Contact wells on a network of wires

(a) A network has the vertices A, B, C, wires of lengths AB = 2 and BC = 2, and two infinite leads at A, one infinite lead at B and one infinite lead at C. A continuous ψ on it has the energy ∫ψ′² − Σgᵢψ(i)², with g = (−1, 1, 1/2) at the vertices. Enclose the lowest energy E₀.
(b) As in (a), with g = (−1, 3/2, 1/2).
(c) As in (a), with g = (−1, 2, 1/2).

Bounds are rounded outwards (lower ones down, upper ones up). Gaps and percentages come from the rounded numbers as printed.

(a) At fixed values v on the wells, the least ∫(ψ′² + κ²ψ²) is κv·Mv. A stretch of length L adds coth κL to M's diagonal at both ends and −1/sinh κL between them, and a half-line adds 1. So E₀ ≥ −κ² exactly when κM − diag g ≥ 0, and as no off-diagonal entry is positive it is enough that κ(Mv)ᵢ ≥ gᵢvᵢ for one positive v. Rational e^κ makes M rational.

κ = ln 2 gives (coth, 1/sinh) = (17/15, 8/15) for L = 2. With v = (1, 1, 1),
  (13/5) ln 2 ≥ −1, as (Mv)₁ = 47/15 − 8/15 = 13/5
  (11/5) ln 2 ≥ 1, as (Mv)₂ = −8/15 + 49/15 − 8/15 = 11/5
  (8/5) ln 2 ≥ 1/2, as (Mv)₃ = −8/15 + 32/15 = 8/5
so E₀ ≥ −ln²2 > −0.481.

κ = ln(3/2) gives (coth, 1/sinh) = (97/65, 72/65) for L = 2. With v = (1, 3, 3),
  (11/65) ln(3/2) ≥ −1, as (Mv)₁ = 227/65 − 216/65 = 11/65
  (489/65) ln(3/2) ≥ 3, as (Mv)₂ = −72/65 + 777/65 − 216/65 = 489/65
  (54/13) ln(3/2) ≥ 3/2, as (Mv)₃ = −216/65 + 486/65 = 54/13
so E₀ ≥ −ln²(3/2) > −0.165.

κ = ln(7/5) gives (coth, 1/sinh) = (1513/888, 1225/888) for L = 2. Then v = (0, 1, 1) has Mv = (−1225/888, 2689/888, 49/37), and κv·Mv = (2689/888 + 49/37) ln(7/5) < 1 + 1/2 = Σgv². So E₀ ≤ −ln²(7/5) < −0.113.

So −0.165 ≤ E₀ ≤ −0.113, a gap of 38% of |E₀|. Numerically (uncertified) E₀ ≈ −0.1368. On the same scale the lower bounds −0.481 and −0.165 miss it by 252% and 21%, and the upper by 17%.

(b) κ = ln 2 gives (coth, 1/sinh) = (17/15, 8/15) for L = 2. With v = (1, 1, 1),
  (13/5) ln 2 ≥ −1, as (Mv)₁ = 47/15 − 8/15 = 13/5
  (11/5) ln 2 ≥ 3/2, as (Mv)₂ = −8/15 + 49/15 − 8/15 = 11/5
  (8/5) ln 2 ≥ 1/2, as (Mv)₃ = −8/15 + 32/15 = 8/5
so E₀ ≥ −ln²2 > −0.481.

κ = ln(5/3) gives (coth, 1/sinh) = (353/272, 225/272) for L = 2. With v = (3, 19, 12),
  −(99/17) ln(5/3) ≥ −3, as (Mv)₁ = 2691/272 − 4275/272 = −99/17
  (15207/272) ln(5/3) ≥ 57/2, as (Mv)₂ = −675/272 + 9291/136 − 675/68 = 15207/272
  (3225/272) ln(5/3) ≥ 6, as (Mv)₃ = −4275/272 + 1875/68 = 3225/272
so E₀ ≥ −ln²(5/3) > −0.261.

κ = ln(8/5) gives (coth, 1/sinh) = (4721/3471, 3200/3471) for L = 2. Then v = (0, 1, 1) has Mv = (−3200/3471, 9713/3471, 128/89), and κv·Mv = (9713/3471 + 128/89) ln(8/5) < 3/2 + 1/2 = Σgv². So E₀ ≤ −ln²(8/5) < −0.220.

So −0.261 ≤ E₀ ≤ −0.220, a gap of 16% of |E₀|. Numerically (uncertified) E₀ ≈ −0.2593. On the same scale the lower bounds −0.481 and −0.261 miss it by 85% and 0.66%, and the upper by 15%.

(c) κ = ln(5/2) gives (coth, 1/sinh) = (641/609, 200/609) for L = 2. With v = (1, 1, 1),
  (79/29) ln(5/2) ≥ −1, as (Mv)₁ = 1859/609 − 200/609 = 79/29
  (71/29) ln(5/2) ≥ 2, as (Mv)₂ = −200/609 + 1891/609 − 200/609 = 71/29
  (50/29) ln(5/2) ≥ 1/2, as (Mv)₃ = −200/609 + 1250/609 = 50/29
so E₀ ≥ −ln²(5/2) > −0.840.

κ = ln 2 gives (coth, 1/sinh) = (17/15, 8/15) for L = 2. With v = (1, 5, 2),
  (7/15) ln 2 ≥ −1, as (Mv)₁ = 47/15 − 8/3 = 7/15
  (221/15) ln 2 ≥ 10, as (Mv)₂ = −8/15 + 49/3 − 16/15 = 221/15
  (8/5) ln 2 ≥ 1, as (Mv)₃ = −8/3 + 64/15 = 8/5
so E₀ ≥ −ln²2 > −0.481.

κ = ln(9/5) gives (coth, 1/sinh) = (3593/2968, 2025/2968) for L = 2. Then v = (0, 2, 1) has Mv = (−2025/1484, 18283/2968, 2511/2968), and κv·Mv = (18283/1484 + 2511/2968) ln(9/5) < 8 + 1/2 = Σgv². So E₀ ≤ −ln²(9/5) < −0.345.

So −0.481 ≤ E₀ ≤ −0.345, a gap of 31% of |E₀|. Numerically (uncertified) E₀ ≈ −0.4444. On the same scale the lower bounds −0.840 and −0.481 miss it by 89% and 8.2%, and the upper by 22%.